The ground-state spin of Fe₇Ni₇ as a ring of 7 with a dangling site on each vertex

Sites 1…7 are Fe³⁺ (s = 5/2); sites 8…14 are Ni²⁺ (s = 1). H = Σ J Sᵢ·Sⱼ over 14 bonds (model values, cm⁻¹):
J = 20 on 1–2, 1–7, 2–3, 3–4, 4–5, 5–6, 6–7
J = 10 on 1–8, 2–9, 3–10, 4–11, 5–12, 6–13, 7–14
Without diagonalizing, which total spin from 1/2 to 49/2 has the least energy E(S)? M is the total Sᶻ.

Bounds are rounded outwards (lower ones down, upper ones up) unless marked “about”. Differences and the percentage come from the printed bounds.

Lieb–Mattis fails on the loop 1–2–3–4–5–6–7–1, with its 7 antiferromagnetic bonds. A best collinear state turns 2, 4, 6, 7, 8, 10, 12 down and frustrates 6–7, for an energy −1050 + 2×125 = −800 and |M| = 3/2. A matrix-product state certifies E(1/2) ≤ −1113. Any sector with a lower bound above that is out.

Split H − 100M into solvable pieces and their symmetry images, whose minima add up to a lower bound. S(A) sums the spins on the sites A, and a ⊗ b → c gives the sizes of two spins and of their sum. M′ is a piece's own M:
  10 S₁·S₂ − 20M′ is least at 5/2 ⊗ 5/2 → 1: 10×(−7.75) − 20×1 = −97.5; likewise S₁·S₇, S₂·S₃, S₃·S₄, S₄·S₅, S₅·S₆ and S₆·S₇
  5 S₁·S(2,8) − 15M′ is least at 5/2 ⊗ 7/2 → 2: 5×(−9.25) − 15×2 = −76.25 [14 images]
Bonds in several pieces get their full J: 10 + 2×5 = 20 on 1–2; 2×5 = 10 on 1–8 (and bonds equivalent by symmetry). The pieces' fields total 2×20 + 4×15 = 100 on 1…7; 2×15 = 30 on 8…14. The field missing on single spins costs at most 7×70×1 = 490. The sum is −7×97.5 − 14×76.25 − 490 = −2240, so at M = S, E(S) ≥ −2240 + 100S. That reaches −1113 at S ≈ 11.27, and excludes S ≥ 23/2.

A moment bound minimizes ⟨H⟩ requiring only ⟨O†O⟩ ≥ 0 for spin polynomials O of a given degree (at degree 3, scalars and vectors on connected sites), and that S² acts as S(S+1) in the moments used. Optimality adds two facts about a sector's lowest state: ⟨[H, Sᵢ·Sⱼ×Sₖ]⟩ = 0, and ⟨[O, [H, O]]⟩ ≥ 0 for O = Σ c Sᵢ·Sⱼ. Certified bounds on E(S) (costs are for S = 1/2), with a dash where one wasn't run:
S | multiplets | degree 1 (10 moments, <0.1 s) ≥ | degree 2 (344, 0.5 s) ≥ | + optimality (344, 1 s) ≥ | + degree 3 (636, 2 s) ≥ | trial ≤
1/2 | 1,752,282 | −1395.5 | −1125.0 | −1121.9 | −1116.5 | −1113.0
3/2 | 3,321,682 | −1391.3 | −1121.6 | −1118.1 | −1112.7 | −1106.8
5/2 | 4,555,513 | −1384.2 | −1115.0 | −1111.3 | – | –
7/2 | 5,354,863 | −1374.1 | −1105.2 | – | – | –
9/2 | 5,686,681 | −1360.8 | −1091.6 | – | – | –
11/2 | 5,582,500 | −1344.0 | −1073.4 | – | – | –
13/2 | 5,125,288 | −1323.3 | −1049.6 | – | – | –
15/2 | 4,428,606 | −1298.4 | −1019.1 | – | – | –
17/2 | 3,613,512 | −1268.6 | −981.2 | – | – | –
19/2 | 2,788,356 | −1233.3 | −934.8 | – | – | –
21/2 | 2,035,085 | −1191.8 | −879.1 | – | – | –
The spins not listed are already excluded.

Degree 1 removes none; degree 2 removes S = 7/2 to 21/2; optimality removes S = 5/2; degree 3 removes S = 3/2. E(1/2) is enclosed to 3.5 cm⁻¹ (0.31% of 1113). So the ground state has S = 1/2, and not the collinear 3/2. The lowest level of another spin lies between −1112.7 + 1113 = 0.3 and −1106.8 + 1116.5 = 9.7 cm⁻¹ higher. In H − hM, no higher spin crosses before h = 0.3 cm⁻¹, about 0.32 T at g = 2 (0.9337 cm⁻¹ per tesla).

Uncertified, symmetrized ⟨Sᵢ·Sⱼ⟩ at S = 1/2 in the last relaxation (trial state in brackets), for one bond of each symmetry class: −6.51 (−6.50) on 1–2, −2.93 (−2.91) on 1–8.